Sharing out the kinetic energy in Li₂He₂H₄¹³⁺ as a piece of the triangular lattice

Nuclei 1–8, of charges 2, 3, 1, 1, 1, 1, 3, 2, are fixed in the xy plane at (0,2), (1,1), (3,1), (3,3), (4,0), (4,2), (6,2) and (7,1), with x in units of 0.3 and y in units of 0.3√3. An electron in ℝ³, at distances r₁, …, r₈ from them, has H = −½Δ − 2/r₁ − 3/r₂ − 1/r₃ − 1/r₄ − 1/r₅ − 1/r₆ − 3/r₇ − 2/r₈ in atomic units. How well do fragments of fewer than 8 nuclei bound its ground energy E from below?

Bounds are rounded outwards (lower ones down, upper ones up). Gaps, and the percentages of them closed, come from the printed bounds.

The point group C₂h makes the sites within {1,8}, {2,7}, {3,6} and {4,5} equivalent. The distances are
site | to 1 | to 2 | to 3 | to 4 | to 5 | to 6 | to 7 | to 8
1 | 0 | 0.6 | 1.04 | 1.04 | 1.59 | 1.2 | 1.8 | 2.16
2 | 0.6 | 0 | 0.6 | 1.2 | 1.04 | 1.04 | 1.59 | 1.8
3 | 1.04 | 0.6 | 0 | 1.04 | 0.6 | 0.6 | 1.04 | 1.2
4 | 1.04 | 1.2 | 1.04 | 0 | 1.59 | 0.6 | 1.04 | 1.59

If H is an average of Hamiltonians with charges on fewer sites, E is at least the average of their ground energies, since H's ground state is a trial state for each of these fragments. If each fragment's weight is shared among its images under C₂h, it's enough to match the total charges 4 on {1,8}, 6 on {2,7}, 2 on {3,6} and 2 on {4,5}. Single atoms do best with charge 14 each and the weights 2/7, 3/7, 1/7 and 1/7, which gives E ≥ −98. For more sites, a search with linear programs picks weights, and charges in steps of 1. Beyond pairs it skips some sets of sites, favouring the most spread out. Pairs are certified in spheroidal coordinates, larger fragments by Birman–Schwinger.

With nearest-neighbour pairs:
−½Δ − 6/r₁ − 8/r₂ (sites 0.6 apart) ≥ −42.29, weight 2/3
−½Δ − 8/r₂ − 6/r₃ (sites 0.6 apart) ≥ −42.29, weight 1/12
−½Δ − 6/r₃ − 8/r₅ (sites 0.6 apart) ≥ −42.29, weight 1/4
The charges add up: (2/3)(6) = 4 on {1,8}; (2/3)(8) + (1/12)(8) = 6 on {2,7}; (1/12)(6) + (1/4)(6) = 2 on {3,6}; (1/4)(8) = 2 on {4,5}. So E ≥ −(2/3)(42.29) − (1/12)(42.29) − (1/4)(42.29) ≥ −42.29.

With all pairs:
−½Δ − 7/r₁ − 7/r₆ (sites 1.2 apart) ≥ −30.43, weight 2/7
−½Δ − 7/r₁ − 7/r₈ (sites 2.16 apart) ≥ −27.74, weight 1/7
−½Δ − 7/r₂ − 7/r₇ (sites 1.59 apart) ≥ −28.93, weight 3/7
−½Δ − 7/r₄ − 7/r₅ (sites 1.59 apart) ≥ −28.93, weight 1/7
The charges add up: (2/7)(7) + (1/7)(14) = 4 on {1,8}; (3/7)(14) = 6 on {2,7}; (2/7)(7) = 2 on {3,6}; (1/7)(14) = 2 on {4,5}. So E ≥ −(2/7)(30.43) − (1/7)(27.74) − (3/7)(28.93) − (1/7)(28.93) ≥ −29.19.

With triples:
−½Δ − 4/r₁ − 4/r₂ − 5/r₇ (sites 0.6, 1.8, 1.59 apart) ≥ −19.29, weight 1/13
−½Δ − 5/r₁ − 4/r₃ − 5/r₇ (sites 1.04, 1.8, 1.04 apart) ≥ −19.57, weight 1/2
−½Δ − 4/r₁ − 4/r₅ − 4/r₇ (sites 1.59, 1.8, 1.2 apart) ≥ −14.32, weight 3/26
−½Δ − 5/r₁ − 5/r₅ − 5/r₇ ≥ −20.24, weight 19/130
−½Δ − 5/r₂ − 5/r₄ − 5/r₇ (sites 1.2, 1.59, 1.04 apart) ≥ −21.93, weight 21/130
The charges add up: (1/13)(4) + (1/2)(5) + (3/26)(4) + (19/130)(5) = 4 on {1,8}; (1/13)(9) + (1/2)(5) + (3/26)(4) + (19/130)(5) + (21/130)(10) = 6 on {2,7}; (1/2)(4) = 2 on {3,6}; (3/26)(4) + (19/130)(5) + (21/130)(5) = 2 on {4,5}. So E ≥ −(1/13)(19.29) − (1/2)(19.57) − (3/26)(14.32) − (19/130)(20.24) − (21/130)(21.93) ≥ −19.43.

With quadruples:
−½Δ − 3/r₁ − 3/r₂ − 3/r₇ − 3/r₈ (sites 0.6, 1.8, 2.16, 1.59, 1.8, 0.6 apart) ≥ −13.89, weight 3/7
−½Δ − 5/r₁ − 4/r₃ − 3/r₆ − 4/r₇ (sites 1.04, 1.2, 1.8, 0.6, 1.04, 0.6 apart) ≥ −23.36, weight 2/7
−½Δ − 4/r₂ − 3/r₄ − 3/r₅ − 4/r₇ (sites 1.2, 1.04, 1.59, 1.59, 1.04, 1.2 apart) ≥ −16.60, weight 1/7
−½Δ − 4/r₂ − 4/r₄ − 4/r₅ − 4/r₇ ≥ −19.10, weight 1/7
The charges add up: (3/7)(6) + (2/7)(5) = 4 on {1,8}; (3/7)(6) + (2/7)(4) + (1/7)(8) + (1/7)(8) = 6 on {2,7}; (2/7)(7) = 2 on {3,6}; (1/7)(6) + (1/7)(8) = 2 on {4,5}. So E ≥ −(3/7)(13.89) − (2/7)(23.36) − (1/7)(16.60) − (1/7)(19.10) ≥ −17.73.

All 8 nuclei together, with 11 Sturmian shells each, give −16.040 ≤ E ≤ −15.950 in 1.4 s. Gaps are measured from −15.950.
fragments | site sets tried | lower | gap/(−E) | previous gap closed | added time
atoms | 4 | −98 | 514% | – | –
nearest-neighbour pairs | 4 | −42.29 | 165% | 68% | 0.2 s
all pairs | 16 | −29.19 | 83% | 50% | 0.3 s
triples | 15 | −19.43 | 22% | 74% | 16 s
quadruples | 12 | −17.73 | 11% | 49% | 18 s

By weight, the chosen pairs are 1.56 apart, against 1.13 over all 28 pairs. Searching again without one pair and its equivalents takes −29.19 to −29.35 for {2,7}, −29.32 for {1,6}, −29.32 for {4,5} and −29.21 for {1,8}. The pair bound lets each fragment choose its own state, with these uncertified moments:
state | ⟨−½Δ⟩ | ⟨1/r⟩ at 1,8 | ⟨1/r⟩ at 2,7 | ⟨1/r⟩ at 3,6 | ⟨1/r⟩ at 4,5
{1,6}, charges 7, 7 | 24.0 | 3.89 | – | 3.89 | –
{1,8}, charges 7, 7 | 24.5 | 3.73 | – | – | –
{2,7}, charges 7, 7 | 24.4 | – | 3.81 | – | –
{4,5}, charges 7, 7 | 24.4 | – | – | – | 3.81
all 8 | 4.2 | 1.11 | 1.72 | 1.66 | 1.05
On average they pay 24.3 of kinetic energy for 53.5 of attraction, where the real state pays 4.2 for 20.2.

The nuclei repel by at least 81.83, so the −42.29 from nearest-neighbour pairs, unlike the atoms' bound, puts this geometry above −4.5, the energy of Li²⁺ and 7 distant bare nuclei.